Bose–Hubbard model on the trellis lattice at filling 2/3

Each site of the infinite trellis lattice (the 3.3.3.4.4 tiling, of ladders joined by zigzag bonds) holds any number of bosons, n = b†b. A site has 2 leg bonds, 1 rung bond and 2 zigzag bonds.
H = −Σ_leg K_ij − 2 Σ_rung K_ij − ½ Σ_zigzag K_ij + Σ u_i, with K_ij = b_i†b_j + h.c. and u = 10n(n − 1).
Bound e, the lowest energy per site at mean density ⟨n⟩ = 2/3.

Bounds and percentage ranges are rounded outwards (lower ends down, upper ends up). Gaps and other percentages come from the printed numbers.

Anderson's bound writes H as a sum of overlapping cluster Hamiltonians h, each at least its lowest level. A chemical potential handles the density: replacing u by v = u − 0.86n shifts e by −43/75. Each h conserves N = Σ n, so small N can be diagonalized (levels at or near the minimum are rounded down, to certified floors). For the tail of large N, h is bounded by a sum of one-site floors, since ±K_ij ≤ n_i + n_j.
A leg bond has h = −K₁₂ + 0.2(v₁ + v₂). On |1, 1⟩, |2, 0⟩ (symmetrized) it is [−0.344, −2; −2, 3.656]. For N = 0…2 the lowest levels are 0, −1.1721, −1.1725. For whole n the floor is 2n² − 3.172n ≥ 3n − 4.344 on each end, so h ≥ 3N − 8.688, which is at least 0.312 from N = 3 on.
A rung bond has 2 times the h of a leg bond.
A zigzag bond has 1/2 times the h of a leg bond.
So e ≥ 43/75 − 1.1725 + 1/2 × (−2.345) − 0.5863 ≥ −2.358.

For the star of bonds around a site, let h be 0.54u − 0.18n at the centre, plus the mean of 0.18u + 0.09n − K over its 2 leg neighbours, plus 0.2u + 0.03n − K for its rung neighbour, plus the mean of 0.08u + 0.1n − 0.5K over its 2 zigzag neighbours. For N = 0…9 the lowest levels are 0, −1.351, −1.76, −1.919, −1.9352, −1.812, −1.412, −0.675, 0.256, 1.582. For whole n the floor is 5.4n² − 8.08n ≥ n − 3.68 on the centre, 0.9n² − 1.355n ≥ n − 1.455 on each of 2 tips, 2n² − 2.97n ≥ n − 1.97 on one tip and 0.4n² − 0.6n ≥ n − 1.6 on each of 2 tips, so h ≥ N − 11.76, which is at least −1.76 from N = 10 on. The stars add up to H with u replaced by u + 0.04n, so e ≥ −2/75 − 1.9352 ≥ −1.962.

Trial states bound e from above. The best Gutzwiller product of one-site states that was found has probabilities P(0), P(1), … ≈ 0.361, 0.612, 0.027, <0.001, … with |⟨b⟩| = 0.66. From its unrounded amplitudes, on-site energy 0.5487 and hopping −2.1466 give e ≤ −1.597. Products of clusters of 2 sites, holding all the rung bonds, give −1.680. Those of 4 sites, holding 1/2 of the leg bonds and all the rung bonds, give −1.706.

In the table, a cluster's bonds first have equal weights within a class, each with its share of its ends. Then each u, n and bond gets its own weight. The chemical potential is optimized for every entry. Sectors up to the listed N (lower for a row's smaller clusters) are certified one by one, on symmetric states, which hold the lowest level by Perron–Frobenius. A star's rim is the bonds among its tips. Gaps from the reweighted bounds to −1.706 are relative to T = 2.22, the size of the hopping energy in the cluster product.
clusters | sites | N ≤ | states in the largest sector | e ≥ (equal) | e ≥ (reweighted) | gap | seconds
bonds | 2, 2, 2 | 24 | 13 | −2.358 | −2.358 | 29% | 0.2
triangles + rung bonds | 3, 2 | 5 | 12 | −2.321 | −2.315 | 27% | 0.06
4-rings + zigzag bonds | 4, 2 | 7 | 30 | −2.154 | −2.115 | 18% | 0.05
two triangles on one bond + rung bonds | 4, 2 | 7 | 60 | −2.243 | −2.190 | 22% | 0.08
stars | 6 | 9 | 728 | −1.965 | −1.962 | 12% | 0.4
stars with their rims | 6 | 9 | 1036 | −2.017 | −1.962 | 12% | 0.5

Once averaged over the lattice's symmetries, a state has the same ⟨n⟩, ⟨u⟩ and ⟨K⟩ throughout each class, and reweighting exploits that. The optimum of the equally weighted stars has these uncertified averages:
part | averages | its best share of the class's u or K
α: 1 site of degree 5 | ⟨n⟩ = 0.66, ⟨u⟩ = 0.52 | 0.54
β: 2 sites of degree 1 | ⟨n⟩ = 0.67, ⟨u⟩ = 0.43 | 0.18
γ: 1 site of degree 1 | ⟨n⟩ = 0.68, ⟨u⟩ = 0.48 | 0.20
δ: 2 sites of degree 1 | ⟨n⟩ = 0.66, ⟨u⟩ = 0.36 | 0.08
2 leg bonds α–β | ⟨K⟩ = 0.96 | 1.00
1 rung bond α–γ | ⟨K⟩ = 1.04 | 1.00
2 zigzag bonds α–δ | ⟨K⟩ = 0.89 | 1.00
After reweighting, ⟨u⟩ = 0.48 on sites, ⟨K⟩ = 0.96 on leg bonds, ⟨K⟩ = 1.03 on rung bonds and ⟨K⟩ = 0.90 on zigzag bonds. Leaving the weights of n or of u unoptimized gives −1.963 or −1.965. With all weights free, also making equivalent sites agree on every P(n) up to n = 4 adds nothing visible. At the reweighted optimum (−1.962) the 6-site cluster has N = 4, and P(n) ≈ 0.357, 0.619, 0.024, <0.001, … on a site of degree 5, against 0.359, 0.616, 0.025, <0.001, … in the cluster product. Thus −1.962 ≤ e ≤ −1.706, and the Gutzwiller bound is too high by 4.9% to 17% of T.

With the hopping scaled by s, using reweighted stars:
s | e ≥ | Gutzwiller e ≤ | its largest |⟨b⟩|
1/4 | −0.386 | −0.302 | 0.51
1/2 | −0.849 | −0.664 | 0.56
3/4 | −1.377 | −1.095 | 0.61
5/4 | −2.594 | −2.164 | 0.69
3/2 | −3.262 | −2.782 | 0.72
2 | −4.679 | −4.126 | 0.75
As e is concave in s, the true hopping energy at s = 1 is at least (−4.679 + 1.706)/1 = −2.973 and at most (−1.706 + 0.386)/0.75 = −1.76.